Three qubits, and one mode with transverse coupling

With Pauli matrices X, Y, Z and an untruncated oscillator a, in units of a's quantum,
H = 1.5(Z₁ + Z₂ + Z₃) + a†a + 0.4(X₁ + X₂ + X₃)(a + a†).
Bound the ground energy E from below, by sums of squares and by constraints on the ground state's moments.

Bounds are rounded outwards (lower ones down, upper ones up). Gaps and percentages come from the printed numbers.

H is real and commutes with Z₁Z₂Z₃(−1)^(a†a) and permutations of the qubits. A Ritz state with up to 10 quanta gives E ≤ −4.64542193, which is S ≈ 0.145 below the uncoupled level at −4.500. Dropping the square A†A with A = 0.4(X₁ + X₂ + X₃) + a leaves −0.48 + 1.5(Z₁ + Z₂ + Z₃) − 0.32(X₁X₂ + X₁X₃ + X₂X₃), so E ≥ −5.0368, a gap of 2.7 S.

Any other squares A†A may be dropped too, if what remains acts on the qubits alone. Letting A combine a, a† and qubit operators of the same symmetry gives −4.6478, closing 99% of that gap. Further terms in A, the best pair first, with the runners-up in brackets:
(X₁X₂a + X₁X₃a + X₂X₃a) and (X₁X₂a† + X₁X₃a† + X₂X₃a†): −4.645482, 99.98% closed (in their place, the pair with (Z₁Z₂a + Z₁Z₃a + Z₂Z₃a) would reach about −4.645711 and that with Z₁Z₂Z₃a −4.645862).

Pruned and rounded, such a certificate is H = R + Σ Qᵢⱼvᵢ†vⱼ, with Q positive semidefinite and given by its lower triangle:
v = (X₁ + X₂ + X₃, i(Y₁ + Y₂ + Y₃), X₁X₂X₃, a, a†),
Q = [0.263; −0.246, 0.242; 0.003, −0.004, 0.001; 0.255, −0.154, −0.003, 0.889; 0.145, −0.154, 0.003, 0, 0.111].
Expanding reproduces H's terms with oscillators, here up to adjoints and relabelling:
X₁a: 0.255 + 0.145 = 0.4
a†a: 0.889 + 0.111 = 1
iY₁a: 0.154 − 0.154 = 0
X₁X₂X₃a: −0.003 + 0.003 = 0
What remains is R = −1.627 + 1.008(Z₁ + Z₂ + Z₃) − 0.532(X₁X₂ + X₁X₃ + X₂X₃) − 0.484(Y₁Y₂ + Y₁Y₃ + Y₂Y₃) − 0.008(X₁X₂Z₃ + X₁Z₂X₃ + Z₁X₂X₃), whose lowest eigenvalue gives E ≥ −4.654. This short version closes 98% of the first gap.

Allowing every A that is linear in the oscillator is the same as minimizing ⟨H⟩ over moments of degree 2 with all ⟨A†A⟩ ≥ 0, and gives −4.64542229. An eigenstate also has ⟨[H, O]⟩ = 0.
A ground state has ⟨O†[H, O]⟩ ≥ 0 as well, since O cannot lower its energy. One case limits the fourth moment:
O = a²: ⟨0.8(X₁a†²a + X₂a†²a + X₃a†²a) + 2a†²a²⟩ ≤ 0.

In the table O runs over the products whose commutator fits the degree, and ⟨Oᵢ†[H, Oⱼ]⟩ is a positive matrix. A row keeps the bound from a subset of its constraints if that came out higher.
constraints | moments | lower bound | gap/S | time
degree 2: squares | 35 | −4.64542229 | 2.5e-6 | 20 ms
and [H, O] | 35 | −4.64542202 | 6.2e-7 | 20 ms
and O†[H, O] | 35 | −4.64542202* | 6.2e-7 | 90 ms
degree 4: squares alone | 83 | −4.64542229 | 2.5e-6 | 30 ms
and O†[H, O] for O = a² | 83 | −4.64542223 | 2.1e-6 | 50 ms
and [H, O] | 83 | −4.64542201 | 5.5e-7 | 50 ms
and O†[H, O] | 83 | −4.64542201* | 5.5e-7 | 0.6 s
*Proved, but the solver was too inaccurate to tell whether these constraints give more.
Squares of degree 4 alone gain nothing, as their quartic terms cannot cancel. The solver's residuals are bounded with the ground state's ‖aᵏψ‖ ≤ 1.2ᵏ, which follows from taking those powers for O. Maximizing ⟨H⟩ under the last row's constraints gives E ≤ −4.6454204 with no trial state.

With ⟨H⟩ held below the Ritz bound, the sixth row encloses these moments of the equal mixture of ground states:
moment | first row's optimum (uncertified) | proved
⟨Z₁⟩ | −0.969 | [−0.9687, −0.9686]
⟨X₁a⟩ | −0.150 | [−0.1503, −0.1502]
⟨a²⟩ | 0.180 | [0.1802, 0.1803]
⟨a†a⟩ | 0.074 | [0.0741, 0.0742]